Chiral Rabi model with a Kerr term: sixth level of a sector

A doublet (σz = ±1, σ₊ = σ₋† = |↑⟩⟨↓|) couples to untruncated oscillators a and b. In units of a's quantum,
H = a†a + 1.25b†b + 0.5σz + 0.25a†²a² + 0.2(aσ₊ + a†σ₋) + 0.2(b†σ₊ + bσ₋).
Enclose the sixth-lowest eigenvalue E among the states that H connects to |0,0,↓⟩ (no quanta in a, none in b).

Bounds are rounded outwards (lower ones down, upper ones up). Gaps and percentage errors come from the printed numbers.

aσ₊ annihilates |0,0,↓⟩, and b†σ₊ and a†σ₋ alternately generate |0,0,↓⟩, |0,1,↑⟩, |1,1,↓⟩, |1,2,↑⟩, |2,2,↓⟩, …. In this chain d(n) = ⟨n|H|n⟩ and β(n) = ⟨n−1|H|n⟩², counting sites from 0.
|j,j,↓⟩: d(2j) = j + 1.25j − 0.5 + 0.25j(j−1) = 0.25j² + 2j − 0.5, β(2j) = 0.04j.
|j,j+1,↑⟩: d(2j+1) = j + 1.25(j+1) + 0.5 + 0.25j(j−1) = 0.25j² + 2j + 1.75, β(2j+1) = 0.04(j+1).
Thus d = −0.5, 1.75, 1.75, 4, 4.5, 6.75, 7.75, 10, … and β = 0, 0.04, 0.04, 0.08, 0.08, 0.12, 0.12, 0.16, ….

For any weight q > 0, a link can lower the energy by at most qψ(n)² + (β/q)ψ(n−1)², by a completed square. So H ≥ diag R, with R(n) = d(n) − q(n) − β(n+1)/q(n+1) and q(0) = 0. For the tail, q(2j) = 0.32j and q(2j+1) = 0.64(j+1) give
R(2j) = 0.25j² + 2j − 0.5 − 0.32j − 0.0625 = 0.25j² + 1.68j − 0.5625,
R(2j+1) = 0.25j² + 2j + 1.75 − 0.64(j+1) − 0.125 = 0.25j² + 1.36j + 0.985.
Beyond site 8, R(n) ≥ R(9) = 10.425 ≥ x = 6.686, so there the pivots of H − x, eliminated inwards by p(n) = d(n) − x − β(n+1)/p(n+1), are at least q(n). From q(9) = 3.2, rounding down:
p(8): 4.814 − 0.2/3.2 → 4.751
p(7): 3.314 − 0.16/4.751 → 3.28
p(6): 1.064 − 0.16/3.28 → 1.015
p(5): 0.064 − 0.12/1.015 → −0.055
p(4): −2.186 + 0.12/0.055 → −0.005
p(3): −2.686 + 0.08/0.005 → 13.314
p(2): −4.936 − 0.08/13.314 → −4.943
p(1): −4.936 + 0.04/4.943 → −4.928
p(0): −7.186 + 0.04/4.928 → −7.178
With five negative pivots, Sylvester's law of inertia allows at most five levels below x, so E ≥ 6.686.

Cutting the chain after site 8 can only raise each level (Ritz). At x = 6.688, rounding up:
p(8): 4.812 → 4.812
p(7): 3.312 − 0.16/4.812 → 3.279
p(6): 1.062 − 0.16/3.279 → 1.014
p(5): 0.062 − 0.12/1.014 → −0.056
p(4): −2.188 + 0.12/0.056 → −0.045
p(3): −2.688 + 0.08/0.045 → −0.91
p(2): −4.938 + 0.08/0.91 → −4.85
p(1): −4.938 + 0.04/4.85 → −4.929
p(0): −7.188 + 0.04/4.929 → −7.179
Six are negative, so E < 6.688.

Likewise, with more digits and enough sites to converge, for levels 1 to 7:
level | uncoupled | lower | upper
1 | −0.5 | −0.5178 | −0.5177
2 | 1.75 | 1.5416 | 1.5417
3 | 1.75 | 1.9404 | 1.9405
4 | 4 | 3.8953 | 3.8954
5 | 4.5 | 4.5867 | 4.5868
6 | 6.75 | 6.6872 | 6.6873
7 | 7.75 | 7.7949 | 7.7950
Levels 2 and 3 stay at least 0.398 apart.

Levels 5 to 7 have the mean spacing D ≈ 1.60. Each row is a separate certificate, whose pivots keep more digits than the worked ones.
last site kept | lower (pivots) | upper (chain cut there) | gap/D | time
5 | 6.68 | 6.81 | 0.081 | 5 ms
6 | 6.6858 | 6.6921 | 0.0039 | 5 ms
7 | 6.68713 | 6.68733 | 1.3e-4 | 4 ms
8 | 6.68727336 | 6.68727403 | 4.2e-7 | 5 ms
9 | 6.6872737251 | 6.6872737307 | 3.5e-9 | 5 ms

The uncertified eigenvector's largest weights are 87.4% on |2,3,↑⟩, 10.2% on |3,3,↓⟩ and 2.3% on |2,2,↓⟩, with ⟨a†a⟩ ≈ 2.10, ⟨b†b⟩ ≈ 2.98 and ⟨σz⟩ ≈ 0.751. Second-order perturbation theory about site 5 gives 6.75 + 0.12/2.25 − 0.12/1 ≈ 6.6833, which is too low by 0.25% of D.